Hydrogen in a spherical cavity with a Robin wall: local-energy bounds

In atomic units, H = −½∇² − 1/r acts in the 3D continuum region r < 1, with ∂ψ/∂r = −½ψ at r = 1. Bound E, the second level with ℓ = 0, from both sides. Levels are counted within that sector.

Bounds are rounded outwards (lower ones down, upper ones up). Gaps come from the printed numbers.

Put r = x and write the radial function as f(x). On 0 < x < 1,
  Hf = [−x f″ − 2f′ − 2f]/(2x).
The boundary condition is f′(1) = −½f(1). Any such f with one simple node and a bounded local energy e = Hf/f is the second eigenfunction of H − e, with eigenvalue 0, so E lies between the extremes of e. The node is put at x = 17/26. For e to stay finite, f needs f′(0) = −f(0) (the cusp) and f″(17/26) = −(52/17)f′(17/26).

The simplest choice is f = 5831731 − 5831731x − 16620798x² + 23020556x³ − 7375160x⁴ = (17 − 26x)(343043 + 181611x − 699936x² + 283660x³). Then e = (3276125 − 2136664x − 283660x²)/(343043 + 181611x − 699936x² + 283660x³), which is least near x = 0.57 and greatest at x = 0, so 7.23 ≤ E ≤ 9.56.

Degree 6 allows:
  f = (17 − 26x)(3468 + 1836x − 4950x² − 2206x³ + 4091x⁴ − 1105x⁵) = 58956 − 58956x − 131886x² + 91198x³ + 126903x⁴ − 125151x⁵ + 28730x⁶,
  f′ = −58956 − 263772x + 273594x² + 507612x³ − 625755x⁴ + 172380x⁵,
  f″ = −263772 + 547188x + 1522836x² − 2503020x³ + 861900x⁴,
  2x·Hf = 909228x − 830604x² − 2720456x³ + 3500724x⁴ − 956358x⁵ − 57460x⁶,
  e = (26742 + 16470x − 54824x² + 19114x³ + 1105x⁴)/(3468 + 1836x − 4950x² − 2206x³ + 4091x⁴ − 1105x⁵).
Expand both polynomials in x^j(1 − x)^(5 − j):
j | numerator | denominator | ratio
0 | 26742 | 3468 | 7.711
1 | 150180 | 19176 | 7.832
2 | 278476 | 37074 | 7.511
3 | 220882 | 28640 | 7.712
4 | 74451 | 9513 | 7.826
5 | 8607 | 1134 | 7.590
The denominators are positive, so f has no other zero and e is a weighted mean of the ratios. Rows 2 and 1 prove 7.511 ≤ E ≤ 7.832. Subdivision sharpens that to 7.589 ≤ E ≤ 7.739, with e least at x = 1.

Degree 8 does better:
  f = (17 − 26x)(11849 + 6273x − 16819x² − 6113x³ + 8176x⁴ + 4387x⁵ − 4944x⁶ + 1079x⁷) = 201433 − 201433x − 449021x² + 333373x³ + 297930x⁴ − 137997x⁵ − 198110x⁶ + 146887x⁷ − 28054x⁸,
  f′ = −201433 − 898042x + 1000119x² + 1191720x³ − 689985x⁴ − 1188660x⁵ + 1028209x⁶ − 224432x⁷,
  f″ = −898042 + 2000238x + 3575160x² − 2759940x³ − 5943300x⁴ + 6169254x⁵ − 1571024x⁶,
  2x·Hf = 3096992x − 3102434x² − 6625346x³ + 3544050x⁴ + 8596614x⁵ − 7829452x⁶ + 1726114x⁷ + 56108x⁸,
  e = (91088 + 48063x − 121355x² − 81365x³ + 128401x⁴ − 33900x⁵ − 1079x⁶)/(11849 + 6273x − 16819x² − 6113x³ + 8176x⁴ + 4387x⁵ − 4944x⁶ + 1079x⁷).
Expand both polynomials in x^j(1 − x)^(7 − j):
j | numerator | denominator | ratio
0 | 91088 | 11849 | 7.6874
1 | 685679 | 89216 | 7.6856
2 | 2079871 | 269648 | 7.7133
3 | 3220885 | 418602 | 7.6944
4 | 2738731 | 355709 | 7.6994
5 | 1283356 | 166971 | 7.6861
6 | 310083 | 40392 | 7.6768
7 | 29853 | 3888 | 7.6782
Rows 6 and 2 prove 7.6768 ≤ E ≤ 7.7133. Subdivision sharpens that to 7.6781 ≤ E ≤ 7.6988, with e least near x = 0.98.

The next level in the sector is Δ ≈ 19.3 higher. Polynomials that share a numerical solution's node, near x = 0.6540, are fitted to flatten e about its energy. Checked exactly, they give:
degree | lower | upper | gap/Δ | seconds
6 | 7.659 | 7.721 | 0.0032 | 0.01
8 | 7.69072 | 7.69171 | 5.1e-5 | 0.02
10 | 7.6912117 | 7.6912207 | 4.7e-7 | 0.03

At E ≈ 7.691 the eigenfunction's series begins 1 − x − 2.23x² + 1.65x³ + 1.55x⁴ − 0.951x⁵, and f/201433 begins 1 − x − 2.23x² + 1.66x³ + 1.48x⁴ − 0.685x⁵. The printed f of degree 8 has ⟨r⟩ ≈ 0.5171, against 0.5169 for the eigenfunction (both uncertified). Its bounds are 0.0011 Δ apart, while its mean energy is only 2.1e-7 Δ below E (from unrounded values). With the node held at 17/26, the fit of degree 10 gives only 7.677 ≤ E ≤ 7.699, a gap of 0.0011 Δ.

Local-energy bounds on the lowest level at four values of ℓ:
ℓ | lower | upper
0 | −0.971 | −0.970
1 | 1.670 | 1.671
2 | 5.335 | 5.336
3 | 10.124 | 10.125
So E lies above the lowest levels of ℓ = 0, 1 and 2, and below every level of ℓ = 3.